Freezing one spin at a time: a lower bound for a 12-site piece of the triangular lattice in the Hubbard model

The sites, with one orbital each, lie on a triangular grid:

   1   2   3   4
 5   6   7   8   9
      10  11
        12

The 22 nearest-neighbour bonds are 1–2–3–4, 5–6–7–8–9, 10–11–12, 1–5, 1–6, 2–6, 2–7, 3–7, 3–8, 4–8, 4–9, 6–10, 7–10, 7–11, 8–11 and 10–12. The Hamiltonian is H = −t Σ hᵢⱼ + U Σ nᵢ↑nᵢ↓, where hᵢⱼ = Σσ (c†ᵢσ cⱼσ + h.c.) hops along a bond. Here t = 1 and U = 6, so energies are in units of t.

We bound E₀, the lowest energy of this finite lattice model with 10 electrons, from below using only 12×12 matrices.

Bounds are rounded outwards (lower ones down, upper ones up), unless marked “about”. Gaps and percentages come from the printed numbers.

The one-electron levels are −4.133, −2.513, −2, −0.856, 0.144, 0.236, 0.479, 1.186, 1.594, 1.660, 2 and 2.204, so 10 free electrons close a shell below a gap of 0.092. Minimizing the one-body part and the interaction separately gives about −18.72. From above, the best determinant found, which breaks spin symmetry with |n↑ − n↓| up to 0.85, gives −9.342 and a Lanczos vector of spin 0 over 627,264 determinants gives E₀ ≤ −11.316, a correlation energy of 1.974.

Every multiplet has a state with five electrons of each spin. Write H = H↑ + H↓, where H↑ has the up spins' one-body terms and half of the interaction. The down electrons don't move in H↑ (a Falicov–Kimball model), so its minimum is found by freezing them on five sites, raising those by 3, and filling the lowest five levels. H↓ has the same minimum. There are 792 patterns, in 406 symmetry classes, and all were bounded in interval arithmetic in 0.02 s. These are the lowest eight and the highest two. A bond is cut if just one of its ends holds a frozen electron.

frozen on | equivalent patterns | bonds cut | moving electrons there | energy ≥
{2, 4, 5, 7, 12} | 2 | 15 | 0.52 | −6.2844
{1, 2, 4, 7, 12} | 2 | 14 | 0.55 | −6.2297
{1, 3, 6, 9, 10} | 2 | 14 | 0.58 | −6.2293
{1, 4, 7, 10, 12} | 2 | 14 | 0.55 | −6.2253
{2, 5, 8, 10, 11} | 2 | 15 | 0.60 | −6.1774
{1, 4, 6, 7, 12} | 2 | 15 | 0.60 | −6.1650
{2, 4, 5, 8, 10} | 2 | 16 | 0.59 | −6.1595
{2, 4, 5, 10, 12} | 2 | 13 | 0.51 | −6.1588
{2, 3, 10, 11, 12} | 1 | 10 | 0.61 | −5.0861
{2, 3, 6, 7, 8} | 1 | 10 | 0.89 | −5.0458

With {2, 4, 5, 7, 12} frozen, the filled levels are −3.255, −1.964, −1.268, −0.227 and 0.430, and the next is 1.258. Before rounding, the filled levels add up to the table's first energy, so E₀ ≥ 2×(−6.2844) = −12.5688. That closes 83% of the distance from −18.72 to the upper bound and leaves 63% of the correlation energy.

Nothing yet makes the frozen and the moving electrons share one density, as the two spins do at Sᶻ = 0 in any multiplet. Adding Σ wᵢ(nᵢ↑ − nᵢ↓) to H↑ and subtracting it from H↓ leaves H unchanged, and keeps the halves mirror images. A moving electron now pays wᵢ and a frozen one −wᵢ. The table gives mean densities per spin and site for the pattern above, each rounded on its own, and tuned values of w, with w₁ = 0.

equivalent sites | frozen | moving | trial state | w
1, 4 | 1/2 | 0.40 | 0.40 | 0
2, 3 | 1/2 | 0.42 | 0.43 | −0.06
5, 9 | 1/2 | 0.43 | 0.44 | 0.04
6, 8 | 0 | 0.50 | 0.37 | 0.05
7 | 1 | 0.14 | 0.39 | −0.03
10, 11 | 0 | 0.65 | 0.43 | 0.03
12 | 1 | 0.07 | 0.48 | 0.06

lowest patterns now | bonds cut | filled levels' sum ≥ | Σw over the pattern | energy ≥
{1, 4, 7, 10, 12} | 14 | −6.1656 | 0.06 | −6.2256
{2, 4, 5, 7, 12} | 15 | −6.2124 | 0.01 | −6.2224
{1, 3, 6, 9, 10} | 14 | −6.1610 | 0.06 | −6.2210
{1, 7, 8, 10, 12} | 14 | −6.1072 | 0.11 | −6.2172
{2, 5, 8, 10, 12} | 15 | −6.0948 | 0.12 | −6.2148
{5, 8, 9, 10, 12} | 11 | −5.9934 | 0.22 | −6.2134

So E₀ ≥ 2×(−6.2256) = −12.4512, and the gap shrinks by 9%, to 58% of the correlation energy. For other U and electron numbers N the same steps give:

U | N | a lowest pattern at w = 0 | bonds cut | E₀ ≥ | with tuned w | E₀ ≤ (determinant)
−4 | 10 | {2, 4, 5, 7, 12} | 15 | −31.157 | −30.940 | −28.573
0.5 | 10 | {4, 5, 8, 10, 11} | 12 | −17.874 | −17.791 | −17.633
2 | 10 | {1, 3, 6, 9, 10} | 14 | −15.778 | −15.715 | −14.686
4 | 10 | {1, 3, 6, 9, 10} | 14 | −13.826 | −13.785 | −11.424
8 | 10 | {2, 4, 5, 7, 12} | 15 | −11.676 | −11.490 | −8.023
16 | 10 | {2, 4, 5, 7, 12} | 15 | −9.732 | −9.489 | −5.707
6 | 4 | {10, 12} | 4 | −12.882 | −12.213 | −11.289
6 | 6 | {5, 9, 12} | 6 | −15.633 | −14.800 | −12.739
6 | 8 | {1, 9, 10, 12} | 9 | −14.877 | −14.586 | −11.812
6 | 12 | {1, 4, 6, 7, 8, 12} | 16 | −8.662 | −8.099 | −5.103
6 | 14 | {2, 3, 4, 6, 7, 8, 10} | 9 | −0.435 | 0.509 | 3.894
6 | 16 | {1, 2, 3, 6, 7, 8, 10, 11} | 7 | 10.816 | 12.087 | 14.190